Four neutrons in the 0j15/2 shell with an attraction in J = 12 pairs alone: bounds on the lowest I = 5 level

Four neutrons occupy one j = 15/2 orbit, a finite basis of 16 states. In MeV,
H = −n₁₂,
where n_J counts the pairs of angular momentum J = 0, 2, …, 14. The lowest level thus has as many J = 12 pairs as its quantum numbers permit. Bound E, the lowest of the three levels with total spin I = 5.

Bounds are rounded outwards (lower ones down, upper ones up), and the certificate's collected terms down. Gaps and percentages come from the printed numbers.

⟨H⟩ depends only on the mean n_J ≥ 0, so minimizing it under any conditions that every state obeys bounds E from below. There are 4·3/2 = 6 pairs, so E ≥ 6·(−1) = −6. Written as a sum over pairs, I² fixes X = 6 n₂ + 20 n₄ + 42 n₆ + 72 n₈ + 110 n₁₀ + 156 n₁₂ + 210 n₁₄ at I(I + 1) + 4·2·j(j + 1) = 30 + 510 = 540. These sum rules give −3.47, at n₀ = 33/13 and n₁₂ = 45/13.

The square of the rank-k multipole operator (k = 2, …, 15) can't be negative. Recoupled into pairs, it is G_k = 4 + 2 Σ R_k(J) n_J ≥ 0, with R_k(J) = −16{15/2 15/2 J; 15/2 15/2 k} (a 6j symbol). With v particles unpaired (the seniority), the quasi-spin Casimir gives n₀ = (4 − v)(14 − v)/32. Only v = 4 occurs here, so n₀ = 0.

Of these 15 inequalities the minimum violates seven. Each step imposes the violated one that raises the bound most. Only the closest runners-up are named, and bounds come from the unrounded minima.
1. G₃ = 4 − (881790 n₀ + 642694 n₂ + 194470 n₄ − 236642 n₆ − 400722 n₈ − 164970 n₁₀ + 294294 n₁₂ + 248430 n₁₄)/440895 is −3.39 there. Imposing G₃ ≥ 0 gives E ≥ −3.16, at n₂ ≈ 0.629, n₄ ≈ 2.22 and n₁₂ ≈ 3.15. In its place, n₀ ≤ 0 would give −3.36, G₁₅ (which was −1.1) would give −3.39 and G₇ (which was −2.6) would give −3.42.
Now all 15 hold. For a certificate, subtract the conditions with rounded multipliers, collect terms, and give all 6 pairs the lowest coefficient:
H ≥ H − 0.099 G₃ + 0.00719 (X − 540)
≥ −4.279 + 0.198 n₀ + 0.187 n₂ + 0.187 n₄ + 0.248 n₆ + 0.427 n₈ + 0.753 n₁₀ + 0.187 n₁₂ + 1.565 n₁₄
≥ −4.279 + 6·0.187 ≥ −3.16.
Leaving out one group at a time, the linear program falls to −3.36 without the odd-rank G_k, and can spare seniority or the even-rank G_k.

Trial states in this sector bound E from above. One of greatest G₂, with n_J ≈ 0, 0.76, 1.18, 0.73, 0.84, 0.46, 1.06, 0.98, gives E ≤ −1.05. The best I = 5 vector in 71 determinants (50 ms), with n_J ≈ 0, 0.60, 0.77, 0.55, 0.84, 1.49, 1.73, 0.02, gives E ≤ −1.73. The best vector's excess of 1.43 MeV over −3.16 comes from the certificate's terms (multiplier times value in the unrounded state), led by 0.566·1.49 for n₁₀ (59%), 0.099·3.24 for G₃ (22%), 0.24·0.835 for n₈ (14%) and 0.061·0.554 for n₆ (2%).

For O of the form a†a†a† (T1) or a†a†a (T2), the three-body terms of O†O + OO† ≥ 0 cancel, which leaves 40 matrix conditions on the n_J, of size ≤ 8. Step 1 violates eleven, above all T2 at rank 9/2. That one implies 34 n₀ − 25 n₂ − 4 n₄ + 125 n₆ + 43 n₈ + 112 n₁₀ − 30 n₁₂ + 8 n₁₄ ≥ 0, where step 1 has −119, and this cut alone gives −3.09. With all 40, a minimum (uncertified) has n_J ≈ 0, 0.70, 1.25, 1.07, 0.00, 0.00, 2.99, 0.00.
conditions | E ≥ | gap | time
sum rules | −3.47 | 174% | <1 ms
linear program | −3.16 | 143% | 2 ms
+ T1 | −3.16 | 143% | 20 ms
+ T2 | −2.99 | 126% | 60 ms
Gaps to the upper bound are shares of the 1 MeV spread of the pair energies. So −2.99 ≤ E ≤ −1.73 MeV, with the lower bound from the T2 row, whose own certificate isn't printed.

Nearby spins have these numbers of levels, two lower bounds and upper bound.
I | levels | linear program | + T1, T2 | E ≤
0 | 3 | −2.94 | −2.78 | −2.09
2 | 4 | −2.99 | −2.83 | −2.00
3 | 2 | −3.03 | −2.87 | −1.00
4 | 6 | −3.09 | −2.93 | −2.22
5 | 3 | −3.16 | −2.99 | −1.73
6 | 7 | −3.24 | −3.08 | −2.50
7 | 4 | −3.34 | −3.17 | −1.96
8 | 7 | −3.46 | −3.28 | −2.74
A further trial vector, of unrestricted spin, puts the ground state at or below −3.30. Run on all 23 possible spins, listed or not, the linear program leaves 7 ≤ I ≤ 22 for it, the least bound among the rest being −3.24 at I = 6. Adding T1 and T2 leaves 9 ≤ I ≤ 21, the least bound among the rest being −3.28 at I = 8.